Density-matrix conditions for a 2×3 ladder in the attractive Hubbard model

The six sites have one orbital each, and the seven bonds are 1–2–3, 4–5–6, 1–4, 2–5 and 3–6. The Hamiltonian is H = −t Σ hᵢⱼ + U Σ nᵢ↑nᵢ↓, where hᵢⱼ = Σσ (c†ᵢσ cⱼσ + h.c.) hops along a bond. Here t = 1 and U = −4, so energies are in units of t.

We bound E₀, the lowest energy of this finite lattice model with six electrons and any spin, by minimizing ⟨H⟩ under conditions that every two-electron density matrix obeys. The dual solutions are verified in interval arithmetic.

Bounds are rounded outwards (lower ones down, upper ones up, after a tiny safety margin that can shift even round values). Gaps, gains and their percentages come from the printed numbers.

The one-electron levels are ±2.414, ±1 and ±0.414, so six free electrons close a shell below a gap of 0.828. The best determinant found gives E₀ ≤ −15.035 and a Lanczos vector of spin 0 over 400 determinants gives E₀ ≤ −15.619, a correlation energy of 0.584.

Averaged over spin rotations and the four permutations of the sites that preserve H, the one- and two-electron density matrices have 117 distinct entries, which fix ⟨H⟩ and are tied by ⟨Σnᵢ⟩ = 6 and ⟨c†c(Σnᵢ − 6)⟩ = 0. Condition D asks for ⟨A†A⟩ ≥ 0 for every combination A of products cc, which gives blocks of 21 singlet and 15 triplet pairs. Alone, it lets all 15 electron pairs take the ground state of two electrons with the one-body terms divided by 5. That energy is at least −4.1002 for a singlet and −0.6829 for a triplet, so E₀ ≥ 15×(−4.1002) = −61.5030. This puts 2.48 electrons in one orbital.

Q does the same for c†c†, and G for c†c less a constant, with 36 charge and 36 spin operators. T1 and T2 ask for ⟨A†A + AA†⟩ ≥ 0 with A made of ccc or of c†cc, in which three-electron terms cancel; T2 has 216 spin-½ and 90 spin-3/2 operators. Symmetry splits the blocks further.

conditions | largest block | seconds | E₀ ≥ | gap/correlation energy
DQ | 8 | 0.06 | −60.001 | 7600%
DG | 10 | 0.1 | −15.851 | 40%
DQG | 10 | 0.1 | −15.823 | 35%
DQG + T1 | 18 | 0.2 | −15.744 | 21%
DQG + T2 terms within a bond | 14 | 0.2 | −15.822 | 35%
DQG + T2 terms on any two sites | 26 | 0.2 | −15.721 | 17%
DQG + T1 + T2 | 56 | 0.7 | −15.653 | 5.8%

The optima found violate the missing conditions by these lowest eigenvalues, for A with a unit vector of coefficients over distinct products of spin orbitals.

optimum | Q (singlet, triplet) | G (charge, spin) | T1 (spin ½, 3/2) | T2 (spin ½, 3/2)
D | −1.1, −1.1 | −4.0, −5.0 | −1.4, −1.3 | −5.0, −5.0
DQ | imposed | −0.25, −2.0 | −0.50, −0.50 | −2.0, −2.0
DG | −0.077, −0.0071 | imposed | −0.070, −0.020 | −0.11, −0.070
DQG | imposed | imposed | −0.038, −0.015 | −0.047, −0.033
DQG + T1 | imposed | imposed | imposed | −0.015, −0.011

A most violated T2 operator at the DQG optimum has 1%, 51% and 48% of its weight on one, two and three sites. Of the 0.170 that T1 and T2 gain together, T1 alone brings 46% and T2 within bonds 1%. Taking one block out of DQG lowers its unrounded bound by 44.178 for G's spin block, 0.117 for G's charge block, 0.026 for D's singlets and 0.026 for Q's singlets, and by under 0.001 for D's triplets or Q's triplets. Some of the uncertified optimal moments compare with the symmetry-averaged trial state's as follows.

moment | DQ | DQG | all five | trial state
⟨n₂⟩ | 1.000 | 1.000 | 1.001 | 1.000
⟨n₁↑n₁↓⟩ | 2.500 | 0.414 | 0.408 | 0.407
⟨n₂↑n₂↓⟩ | 2.500 | 0.409 | 0.401 | 0.399
⟨h₁₂⟩ | 0.000 | 0.953 | 0.946 | 0.947
⟨h₁₄⟩ | 0.000 | 0.875 | 0.882 | 0.882
⟨h₂₅⟩ | 0.000 | 0.362 | 0.367 | 0.363
⟨S₁·S₂⟩ | 0.000 | −0.051 | −0.058 | −0.060
⟨S₁·S₄⟩ | 0.000 | −0.048 | −0.055 | −0.056
⟨S₂·S₅⟩ | 0.000 | −0.012 | −0.014 | −0.013
natural occupation 2 | 1.000 | 1.701 | 1.678 | 1.681
natural occupation 3 | 1.000 | 1.496 | 1.477 | 1.478
natural occupation 4 | 1.000 | 0.504 | 0.526 | 0.522
natural occupation 5 | 1.000 | 0.299 | 0.321 | 0.319

As U varies, the first three rungs give these lower bounds.

U | best determinant | trial spin | E₀ ≤ | DQ | DG | DQG | last gap/correlation energy
−4 | −15.035 | 0 | −15.619 | −60.001 | −15.851 | −15.823 | 35%
1 | −6.156 | 0 | −6.281 | −6.505 | −6.309 | −6.301 | 16%
2 | −4.721 | 0 | −5.159 | −5.741 | −5.258 | −5.235 | 17%
4 | −3.035 | 0 | −3.619 | −4.735 | −3.870 | −3.833 | 37%
8 | −1.682 | 0 | −2.177 | −3.602 | −2.493 | −2.462 | 58%
16 | −0.866 | 0 | −1.178 | −2.499 | −1.440 | −1.423 | 79%